A donor with mass ratio 5 in a cavity of radius 1.5: a moment bootstrap for the energy, and which identities to add

An electron moves at distance r from a charge 1 fixed at the origin, and at distance ρ from the z axis. Its mass is 5 along z and 1 across, so throughout, the z terms of ∇² and of products of gradients are divided by 5. A hard wall confines it to r ≤ 1.5. E is the ground-state energy. In the crystal's effective atomic units
  H = −∇²/2 + V, with V = −1/r.
A large variational calculation gives E ≈ −0.35936 (computed). The task is to prove a lower bound without a basis set.

The configurations are 0 ≤ ρ ≤ r ≤ 1.5. The lowest state is unique and has no nodes, so it is a function of r and ρ. With Δ = ∇²,
  |∇r|² = 1/5 + 4ρ²/(5r²), |∇ρ|² = 1, ∇r·∇ρ = ρ/r, Δr = 2/r − 4ρ²/(5r³), Δρ = 1/ρ.

Let ψ be the lowest state, ⟨X⟩ the mean of X with weight |ψ|², and g = ∇ ln ψ. For any function f, ⟨f(H − E)⟩ = 0, which after integrating by parts reads
  ⟨f|g|²/2 + f(V − E) − Δf/4⟩ = 0.
For any vector field Y, integrating by parts gives
  ⟨Y·g + div Y/2⟩ = 0,
where div(h∇v) = ∇h·∇v + hΔv. Here Y and ∇f must stay bounded near the charges, have no jumps, and grow at most like a power, so that no boundary term is left. The bootstrap keeps a few of these identities, forgets that they come from a wave function, and allows any probability distribution of the configuration and of g that satisfies them. The bound is the lowest energy of any allowed distribution. An identity that this distribution already satisfies can't improve it alone. One that it violates may not either, if other distributions tie with it. To prove a bound, add the identities with multipliers, so that f and Y become sums. Completing the square in g gives
  ⟨f(V − E) − Δf/4 + div Y/2 − |Y|²/(2f)⟩ ≤ 0, provided that f ≥ 0.
So if the function in these brackets is nowhere negative with E₀ in place of E, then (E − E₀)⟨f⟩ ≥ 0, and E ≥ E₀. “Proved” means that this was verified rigorously for all configurations by Bernstein subdivision. Proved bounds are rounded down, and the gaps and their percentages come from the bounds and E as printed. Limits are for ε → 0⁺, and a vanishing probability can still add to a mean that is large there. The distributions are rounded, so they meet even the kept identities only to within about 3% of their terms.

Each round scans a list of 16 simple identities for single additions, taking each f with its matching Y. It also looks for groups, by adding all the identities up to some degree and, if they gain, dropping the least useful in turn. It sets aside additions that gain too little, are numerically doubtful, or would bring more than 6 new identities or 17 in all. Of the rest it keeps the one with the largest estimate of ln(old gap/new gap)/(n + 1), even if another has a better bound. Here n is the number of identities added, and the gap is to the computed E. Any other additions shown are picked afterwards, and only if their bounds are worse and don't nearly tie. The tests on the distributions also come afterwards, and play no part in the choice.

Start with (1) and (2):
  (1) f = 1: ⟨|g|²⟩/2 − ⟨1/r⟩ − E = 0.
  (2) Y = ∇r: ⟨∇r·g⟩ + ⟨1/r⟩ − 2⟨ρ²/r³⟩/5 = 0.
With f = 1 and Y = 1.67∇r, E ≥ −1.4 is proved, which leaves a gap of 1.0 to the computed E.
The allowed distribution with the lowest energy is about this one (computed), which no wave function has:
  probability 1 at r = 1, ρ = 1 (perpendicular to the axis), with g = −1.67∇r
  probability 1.8ε at r = ε, ρ = ε (at the origin, perpendicular to the axis), with g = −1.67∇r

Round 1. Some of the candidate identities, tested on this distribution with E = −1.4:
  (3) Y = ρ∇ρ: ⟨ρ∇ρ·g⟩ + 1 = 0.
    Here the left side is −1.67 + 1.00 ≈ −0.67.
  (4) Y = r∇r: ⟨r∇r·g⟩ + 11/10 = 0.
    Here the left side is −1.67 + 1.10 ≈ −0.57.
  (5) f = ρ²: ⟨ρ²|g|²⟩/2 − 1 − ⟨ρ²/r⟩ − E⟨ρ²⟩ = 0.
    Here the left side is 1.39 − 1.00 − 1.00 + 1.40 ≈ 0.79.
  (6) f = r²: ⟨r²|g|²⟩/2 − 11/10 − ⟨r⟩ − E⟨r²⟩ = 0.
    Here the left side is 1.39 − 1.10 − 1.00 + 1.40 ≈ 0.69.
  (7) Y = r²∇r: ⟨r²∇r·g⟩ + 6⟨r⟩/5 + 2⟨ρ²/r⟩/5 = 0.
    Here the left side is −1.67 + 1.20 + 0.40 ≈ −0.07.
  (8) Y = ρ²∇r: ⟨ρ²∇r·g⟩ + 2⟨ρ²/r⟩ − 2⟨ρ⁴/r³⟩/5 = 0.
    Here the left side is −1.67 + 2.00 − 0.40 ≈ −0.07.
Adding identities to those kept so far would give (computed):
  (3), (4), (5) and (6): E ≥ −1.04
  (3): no gain (meaning under about 1% of what is left to gain)
  (6) and (7): no gain
  (4): no gain
  (8): no gain
Keep (3), (4), (5) and (6). Leaving one of them out would give, for example (computed):
  (3), (4) and (5) alone: E ≥ −1.21
  (3), (4) and (6) alone: E ≥ −1.21
With f = 1 + 2r² − 2ρ² and Y = (1.67 + 5.5r)∇r − 5.5ρ∇ρ, E ≥ −1.05 is proved, which leaves a gap of 0.69.
The allowed distribution with the lowest energy is about this one (computed), which no wave function has:
  probability 0.631 at r = 0.99, ρ = 0.93 (at 70° to the axis), with g = −5.78∇r + 4.16∇ρ
  probability 0.27 at r = 0.17, ρ = 0.17 (perpendicular to the axis), with g = −2.61∇r + 0.935∇ρ
  probability 0.099 at r = 1.5, ρ = 1.49 (at the wall, at 83° to the axis), with g = −9.36∇r + 7.73∇ρ

Round 2. Some of the candidate identities, tested on this distribution with E = −1.05:
  (9) Y = rρ∇ρ: ⟨rρ∇ρ·g⟩ + ⟨r⟩ + ⟨ρ²/r⟩/2 = 0.
    Here the left side is −1.10 + 0.82 + 0.37 ≈ 0.09.
  (7) as above.
    Here the left side is −1.19 + 0.98 + 0.30 ≈ 0.09.
  (10) f = rρ²: ⟨rρ²|g|²⟩/2 − ⟨r⟩ − 3⟨ρ²/r⟩/2 + ⟨ρ⁴/r³⟩/5 − ⟨ρ²⟩ − E⟨rρ²⟩ = 0.
    Here the left side is 1.09 − 0.82 − 1.12 + 0.14 − 0.77 + 0.91 ≈ −0.57.
  (11) Y = r²ρ∇ρ: ⟨r²ρ∇ρ·g⟩ + ⟨r²⟩ + ⟨ρ²⟩ = 0.
    Here the left side is −1.25 + 0.85 + 0.77 ≈ 0.37.
  (12) f = r³: ⟨r³|g|²⟩/2 − 9⟨r⟩/5 − 3⟨ρ²/r⟩/5 − ⟨r²⟩ − E⟨r³⟩ = 0.
    Here the left side is 1.19 − 1.47 − 0.45 − 0.85 + 1.00 ≈ −0.58.
  (13) f = r: ⟨r|g|²⟩/2 − ⟨1/r⟩/2 + ⟨ρ²/r³⟩/5 − 1 − E⟨r⟩ = 0.
    Here the left side is 1.01 − 1.15 + 0.44 − 1.00 + 0.86 ≈ 0.16.
Adding identities to those kept so far would give (computed):
  (7), (9), (10), (11) and (12): E ≥ −0.78
  (11): E ≥ −1.01
  (13): E ≥ −1.01
  (9): E ≥ −1.02
Keep (7), (9), (10), (11) and (12). Leaving one of them out would give, for example (computed):
  (7), (9), (10) and (12) alone: E ≥ −0.85
  (7), (9), (10) and (11) alone: E ≥ −0.95
With f = 1 + 4.1r² − 2.8ρ² − 3r³ + 1.85rρ² and Y = (1.67 + 14.2r − 10r²)∇r + (−13.17ρ + 10.1rρ − r²ρ)∇ρ, E ≥ −0.8 is proved, which leaves a gap of 0.44.
One more round was tried, but did not end in a better proved bound.

With 11 identities, the gap is 42% of the first one.